Extended Bose–Hubbard model on the zigzag chain at filling 1/2

Each site of the infinite zigzag chain (short bonds join i to i + 1, and long bonds i to i + 2) holds any number of bosons, n = b†b. A site has 2 short bonds and 2 long bonds.
H = −Σ_short K_ij − ¼ Σ_long K_ij + Σ_short n_i n_j + ¼ Σ_long n_i n_j + Σ u_i, with K_ij = b_i†b_j + h.c. and u = (3/2)n(n − 1).
Bound e, the lowest energy per site at mean density ⟨n⟩ = 1/2.

Bounds and percentage ranges are rounded outwards (lower ends down, upper ends up). Gaps and other percentages come from the printed numbers.

Anderson's bound writes H as a sum of overlapping cluster Hamiltonians h, each at least its lowest level. Single bonds need no chemical potential here. Each h conserves N = Σ n, so small N can be diagonalized (levels at or near the minimum are rounded down, to certified floors). For the tail of large N, h is bounded by a sum of one-site floors, since ±K_ij ≤ n_i + n_j, and n_i n_j ≥ 0.
A short bond has h = −K₁₂ + n₁n₂ + 0.4(u₁ + u₂). On |1, 1⟩, |2, 0⟩ (symmetrized) it is [1, −2; −2, 1.2]. For N = 0…4 the lowest levels are 0, −1.0001, −0.902, 0.293, 2.586. For whole n the floor is 0.6n² − 1.6n ≥ n − 2.8 on each end, so h ≥ N − 5.6, which is at least −0.6 from N = 5 on.
A long bond has 1/4 times the h of a short bond.
So e ≥ −1.0001 − 0.2501 ≥ −1.251.

For the star of bonds around a site, let h be 0.63u + 0.31n at the centre, plus the mean of 0.29u + 0.28n − K + n n_centre over its 2 short neighbours, plus the mean of 0.08u − 0.25K + 0.25n n_centre over its 2 long neighbours. For N = 0…6 the lowest levels are 0, −0.515, −0.6037, −0.6042, −0.55, −0.437, −0.272, and none is below −0.055 from there to N = 14. For whole n the floor is 0.945n² − 1.885n ≥ 0.3n − 1.24 on the centre, 0.2175n² − 0.5775n ≥ 0.3n − 0.885 on each of 2 tips and 0.06n² − 0.185n ≥ 0.3n − 0.98 on each of 2 tips, so h ≥ 0.3N − 4.97, which is at least −0.47 from N = 15 on. The stars add up to H with u replaced by u + 0.59n, so e ≥ −0.295 − 0.6042 ≥ −0.900.

Trial states bound e from above. The best Gutzwiller product of one-site states that was found has probabilities P(0), P(1), … ≈ 0.555, 0.393, 0.050, 0.002, <0.001, … with |⟨b⟩| = 0.68. From its unrounded amplitudes, on-site energy 0.1713, neighbours' interaction 0.3125 and hopping −1.1705 give e ≤ −0.686. Products of clusters of 2 sites, holding 1/2 of the short bonds, give −0.729. Matrix-product states of bond dimension 2, 4, 8 and 12 give −0.812, −0.827, −0.829 and −0.829.

In the table, a cluster's bonds first have equal weights within a class, each with its share of its ends. Then each u, n, K_ij and n_i n_j gets its own weight. The chemical potential is optimized for every entry. Sectors up to the listed N (lower for a row's smaller clusters) are certified one by one, on symmetric states, which hold the lowest level by Perron–Frobenius. A double star is a bond and every bond that touches it. A star's rim is the bonds among its tips. 'With all neighbours' adds every adjacent site, and all bonds among them. An asterisk means that the tail's floor is reached, so a higher N could do better. Gaps from the reweighted bounds to −0.829 are relative to T = 1.17, the size of the hopping energy in the matrix-product state.
clusters | sites | N ≤ | states in the largest sector | e ≥ (equal) | e ≥ (reweighted) | gap | seconds
bonds | 2, 2 | 24 | 13 | −1.251 | −1.251 | 36% | 0.2
triangles | 3 | 8 | 25 | −0.963 | −0.962 | 11% | 0.07
two triangles on one bond | 4 | 10 | 146 | −0.950 | −0.939 | 9.4% | 0.2
stars | 5 | 13 | 756 | −0.919 | −0.899* | 6.0% | 0.4
stars with their rims | 5 | 13 | 1204 | −0.892 | −0.882 | 4.5% | 0.6
6 consecutive sites | 6 | 15 | 7752 | −0.896 | −0.876 | 4.0% | 2
double stars | 6, 7 | 17 | 50556 | −0.885 | −0.861 | 2.7% | 21
triangles with all neighbours | 7 | 17 | 50556 | −0.872 | −0.858 | 2.5% | 20
bonds with all neighbours | 6, 7 | 17 | 50556 | −0.883 | −0.858 | 2.5% | 17

Once averaged over the lattice's symmetries, a state has the same ⟨n⟩, ⟨u⟩ and ⟨K⟩ throughout each class, and reweighting exploits that. The optimum of the equally weighted triangles with all neighbours has these uncertified averages:
part | averages | its best share of the class's u or K
α: 2 sites of degree 4 | ⟨n⟩ = 0.49, ⟨u⟩ = 0.127 | 0.45
β: 1 site of degree 4 | ⟨n⟩ = 0.48, ⟨u⟩ = 0.120 | 0.27
γ: 2 sites of degree 3 | ⟨n⟩ = 0.52, ⟨u⟩ = 0.135 | 0.22
δ: 2 sites of degree 2 | ⟨n⟩ = 0.51, ⟨u⟩ = 0.105 | 0.06
2 short bonds α–β | ⟨K⟩ = 0.92 | 0.53
1 long bond α–α | ⟨K⟩ = 0.84 | 0.26
2 short bonds α–γ | ⟨K⟩ = 0.96 | 0.29
2 long bonds α–δ | ⟨K⟩ = 0.92 | 0.34
2 long bonds β–γ | ⟨K⟩ = 0.87 | 0.40
2 short bonds γ–δ | ⟨K⟩ = 1.02 | 0.18
After reweighting, ⟨u⟩ = 0.128 on sites, ⟨K⟩ = 0.96 on short bonds and ⟨K⟩ = 0.90 on long bonds. Leaving the weights of n, of u or of the bonds unoptimized gives −0.858, −0.861 or −0.870. With all weights free, also making equivalent sites agree on every P(n) up to n = 4 adds nothing visible. At the reweighted optimum (−0.858) the 7-site cluster has N = 3 and 4 with weights 0.50 and 0.50, and P(n) ≈ 0.542, 0.417, 0.041, <0.001, … on a site of degree 4, against 0.543, 0.414, 0.042, 0.001, <0.001, … in the matrix-product state. Thus −0.858 ≤ e ≤ −0.829, and the Gutzwiller bound is too high by 12% to 15% of T.

With the hopping scaled by s, using reweighted 6 consecutive sites:
s | e ≥ | Gutzwiller e ≤ | its largest |⟨b⟩|
1/4 | −0.031 | 0.123 | 0.60
1/2 | −0.294 | −0.123 | 0.65
3/4 | −0.580 | −0.398 | 0.67
5/4 | −1.176 | −0.982 | 0.69
3/2 | −1.480 | −1.282 | 0.69
2 | −2.092 | −1.889 | 0.70
As e is concave in s, the true hopping energy at s = 1 is at least (−2.092 + 0.829)/1 = −1.263 and at most (−0.829 + 0.294)/0.5 = −1.07.